Is there a complete gap above band 1 of a square lattice with plane group p4mm?

An atom in the infinite continuum has H = −∇² + V with

V = 1.5 (cos x + cos y) − 1.5 cos x cos y − 1.5 cos 2x cos 2y.

Lengths are in units of a/2π and energies of (2πħ/a)²/2m, for a square of side a. Reciprocal vectors G = (h, j) have integer entries, and |G|² = h² + j². Bound Δ = min E₂(k) − max E₁(k), over the whole Brillouin zone of the primitive cell.

Bounds are rounded outwards (lower ones down, upper ones up), and squared distances are rounded up. Percentages and bounds on Δ come from the printed numbers, unless marked “before rounding” or “by slope”.

Term by term, V ≥ v = −(1.5×2 + 1.5×1 + 1.5×1) = −6. Treated as separate oscillators (uncertified), the wells give Δ ≈ 4.2.

well at (in units of π) | per primitive cell | V | curvatures κ | quanta √(2κ) | lowest level
(1, 1) | 1 | −6.00 | 9.00, 9.00 | 4.24, 4.24 | −1.76
(0, 1) | 2 | 0 | 3.00, 6.00 | 2.45, 3.46 | 2.96
(0, 0) | 1 | 0 | 6.00, 6.00 | 3.46, 3.46 | 3.46

Symmetry and time reversal leave 1/8 of the zone, a triangle with corners Γ = (0, 0), X = (1/2, 0) and M = (1/2, 1/2), where |k|² ≤ 1/2. Plane waves up to a cutoff give upper bounds. On the rest H(k) ≥ d(G) = (|G| − |k|max)² − 6. If every d exceeds 0, subtracting Σ V|G⟩⟨G|V/(d) over them (Schur) gives a lower matrix, whose levels below 0 are lower bounds at every k. Where a coarse search puts the edges, the two matrices give:

G² up to | waves | least d | E₁ at M | E₂ at X
2 | 9 | (√4 − 0.707)² − 6 ≈ −4.3 | ≤ −1.86, no lower bound | ≤ 0.40, no lower bound
5 | 21 | (√8 − 0.707)² − 6 ≈ −1.5 | ≤ −2.38, no lower bound | ≤ −0.07, no lower bound
13 | 45 | (√16 − 0.707)² − 6 ≈ 4.8 | [−2.580, −2.545] | [−0.205, −0.177]
29 | 97 | (√32 − 0.707)² − 6 ≈ 18.5 | [−2.55969, −2.55940] | [−0.19020, −0.19001]

With 97 waves, the symmetry points and corners show that Δ ≤ −0.19 + 2.56 = 2.37:

k | levels for V = 0 | E₁ | E₂
Γ | 0, 1 (×4) | [−2.57, −2.56] | [−0.13, −0.12]
X | 1/4 (×2) | [−2.57, −2.56] | [−0.20, −0.19]
M | 1/2 (×4) | [−2.56, −2.55] | [−0.18, −0.17]

In between, use that H(k) − |k|² is affine in k. Cut the domain into six cells and freeze the lowest state of each centre. Its energy is at least E₁ and convex in k, so the corners prove E₁ ≤ −2.52:

corners | top Ritz value there
Γ, (1/4, 0), (1/4, 1/4) | −2.52, −2.54, −2.52
(1/4, 0), (3/8, 1/8), (1/4, 1/4) | −2.54, −2.55, −2.54
(1/4, 0), X, (3/8, 1/8) | −2.54, −2.54, −2.55
(1/4, 1/4), X, (1/2, 1/4) | −2.52, −2.52, −2.54
(1/4, 1/4), (1/2, 1/4), (3/8, 3/8) | −2.54, −2.54, −2.55
(3/8, 3/8), (1/2, 1/4), M | −2.55, −2.54, −2.54

For E₂, cut the domain afresh, and in each cell add to the lower matrix a large multiple of the projector on the centre's lowest state. That has rank one, so the least eigenvalue μ is still at most E₂. For any point c, μ − |k − c|² is concave in k, so its least value at the corners bounds the whole cell. With rounded entries this gives E₂ ≥ −0.23:

corners | μ there | c | squared distance to c | least difference
Γ, (1/4, 0), (1/4, 1/4) | −0.16, −0.17, −0.19 | (0.16, 0.16) | 0.06, 0.04, 0.02 | −0.22
(1/4, 0), (3/8, 1/8), (1/4, 1/4) | −0.17, −0.19, −0.17 | (0.33, 0.12) | 0.03, 0.01, 0.03 | −0.20
(1/4, 0), X, (3/8, 1/8) | −0.18, −0.21, −0.18 | (0.43, 0) | 0.04, 0.01, 0.02 | −0.22
(1/4, 1/4), X, (1/2, 1/4) | −0.19, −0.20, −0.20 | (0.4, 0.12) | 0.04, 0.03, 0.03 | −0.23
(1/4, 1/4), (1/2, 1/4), (3/8, 3/8) | −0.18, −0.20, −0.18 | (0.42, 0.25) | 0.03, 0.01, 0.02 | −0.21
(3/8, 3/8), (1/2, 1/4), M | −0.18, −0.19, −0.20 | (0.5, 0.4) | 0.02, 0.03, 0.01 | −0.22

Conversely, E₁ ≥ −2.55969 at M and E₂ ≤ −0.19001 at X, so Δ ≤ 2.36968. The slack is the distance to that, as a share of its size. Now bisect the worst cell repeatedly, each half keeping its parent's bound if that is better. Here the corner values and distances aren't rounded. For comparison, the last column uses only that √(E + 6) has slope at most 1 in k, with at least as many cells.

cells | max E₁ ≤ | min E₂ ≥ | Δ ≥ | slack | time | Δ ≥, by slope
1 + 1 | −2.42 | −0.40 | 2.02 | 15% | 9 ms | −0.80
6 + 6 | −2.525 | −0.224 | 2.301 | 2.9% | 57 ms | 0.79
24 + 24 | −2.5519 | −0.1913 | 2.3606 | 0.38% | 0.3 s | 1.59
100 + 100 | −2.5584 | −0.1902 | 2.3682 | 0.062% | 0.96 s | 1.99
400 + 100 | −2.55940 | −0.19020 | 2.36920 | 0.020% | 1.9 s | 2.19

So 2.36920 ≤ Δ ≤ 2.36968, and the gap is complete. Before rounding, the cutoff's uncertainty in the two levels behind the upper bound makes up nearly all of this interval. The cells that could still hold the edges are too spread out to locate them. The oscillator estimate is about 1.8 times the gap.

The same proof at other depths gives:

V scaled by | max E₁ | min E₂ | Δ
0.25 | [−0.06, −0.05] | [0.38, 0.39] | [0.43, 0.45]
0.5 | [−0.79, −0.77] | [0.37, 0.38] | [1.14, 1.17]
0.75 | [−1.63, −1.62] | [0.17, 0.18] | [1.79, 1.81]
1 | [−2.55969, −2.55940] | [−0.19020, −0.19001] | [2.36920, 2.36968]